Consistent marginals for the spin-½ Heisenberg J₂–J₃ chain

Each site n ∈ ℤ has a spin Sₙ of length ½ (ħ = 1), and

H = Σₙ [Sₙ·Sₙ₊₂ − 0.5 Sₙ·Sₙ₊₃].

Bound the ground-state energy per site, e, by requiring a cluster's density matrix to look translation invariant.

Gaps and percentages come from the printed, rounded numbers.

On S₁…S₄, sharing each term equally among its copies gives

K = (1/2) (S₁·S₃ + S₂·S₄) − (1/2) S₁·S₄,

whose translates add up to H. The sectors of K begin at −(1 + 2√7)/8 ≈ −0.78644 for total spin 0 (2 multiplets), −0.375 for 1 (3) and 0.125 for 2 (1). So e ≥ −0.7865 (bounds are verified and rounded outwards). Averaged over translations, the true state has the same reduced density matrix (marginal) on S₁S₂S₃ and S₂S₃S₄, and minimizing ⟨K⟩ under that condition raises the bound to −0.75. To see what matters, each row below requires one more operator to have the same mean on all its copies in the cluster. Each was picked for its gain and simplicity, from up to 13 tried at that step.

operator | copies' means in the previous optimal density matrix | e ≥ | part of the full gain so far
Sₙ·Sₙ₊₁ | −0.16, 0.13, −0.16 | −0.75 | 100%

The multipliers of these conditions add terms that cancel between translates. Rounded, they give the certificate

K′ = 0.5 S₁·S₃ + 0.5 S₂·S₄ − 0.5 S₁·S₄ − 0.125 S₁·S₂ + 0.25 S₂·S₃ − 0.125 S₃·S₄.

For total spin 0, with S₁ + S₂ of length 0 or 1, the matrix is [[3/16, −5√3/16], [−5√3/16, −7/16]]. The sectors of K′ begin at −0.75 for total spin 0, −0.426 for 1 and 0.125 for 2. So e ≥ −0.75.

On S₁…S₅, equal shares give −0.60601, and equal marginals on S₁…S₄ and S₂…S₅ give −0.5432.

operator | copies' means in the previous optimal density matrix | e ≥ | part of the full gain so far
Sₙ·Sₙ₊₂ | −0.48, −0.72, −0.48 | −0.5443 | 98%

Rounded, the multipliers of these conditions give

K″ = 0.46 S₁·S₃ + 0.08 S₂·S₄ + 0.46 S₃·S₅ − 0.25 S₁·S₄ − 0.25 S₂·S₅.

The sectors of K″ begin at −0.54753 for total spin ½, −0.533 for 3/2 and 0.125 for 5/2. So e ≥ −0.5476. The last row's −0.5443 uses the multipliers before rounding, and the full −0.5432 uses all the conditions, in separate certificates.

Matrix-product states of bond dimension χ give e ≤ −0.339 (χ = 2), −0.438 (χ = 4), −0.451 (χ = 8), −0.458 (χ = 16) and −0.460 (χ = 32). The best product state found has −0.305, so the correlation energy is about 0.155. The table's three lower bounds impose no condition, equal means for the terms of H, and equal marginals. The gap from the third to −0.460 is given relative to the correlation energy.

cluster | states | no condition | terms of H | marginals | gap | time
S₁…S₄ | 16 | −0.7865 | −0.7865 | −0.75 | 187% | 0.4 s
S₁…S₅ | 32 | −0.60601 | −0.5443 | −0.5432 | 54% | 0.05 s
S₁…S₆ | 64 | −0.535 | −0.530 | −0.519 | 38% | 0.07 s
S₁…S₇ | 128 | −0.552 | −0.513 | −0.503 | 28% | 0.08 s
S₁…S₈ | 256 | −0.561 | −0.509 | −0.503 | 28% | 0.1 s
S₁…S₉ | 512 | −0.528 | −0.492 | −0.480 | 13% | 0.4 s
S₁…S₁₀ | 1024 | −0.509 | −0.488 | −0.476 | 10% | 5 s

Hence −0.476 ≤ e ≤ −0.460. The lower bound comes from the marginals on S₁…S₁₀, by a separate certificate that is not printed. On S₁…S₁₀, operators outside H close 43% of the gap left at −0.488.

uncertified mean | optimum on 4 spins | on 10 | trial state
Sₙ·Sₙ₊₂ | −0.750 | −0.459 | −0.424
Sₙ·Sₙ₊₃ | 0.000 | 0.033 | 0.072
Sₙ·Sₙ₊₁ | 0.000 | −0.019 | −0.038

The optimum has entropy under 0.01 bits on S₁…S₄ but 1.00 on S₁S₂S₃, a drop that no translation-invariant state can have. On S₁…S₁₀ the drop is 0.33 bits.

With coefficient g on O = Sₙ·Sₙ₊₃, equal marginals within S₁…S₈ and freshly optimized trial states with χ ≤ 16 give:

g | e ≥ | e ≤ | product state | gap | ⟨O⟩ at the optimum | in the trial state
−0.25 | −0.501 | −0.445 | −0.266 | 31% | 0.005 | 0.034
−0.5 | −0.503 | −0.458 | −0.305 | 29% | 0.009 | 0.070
−0.75 | −0.510 | −0.481 | −0.354 | 23% | 0.141 | 0.111
−1 | −0.552 | −0.513 | −0.409 | 38% | 0.187 | 0.149
−1.5 | −0.654 | −0.602 | −0.524 | 67% | 0.214 | 0.199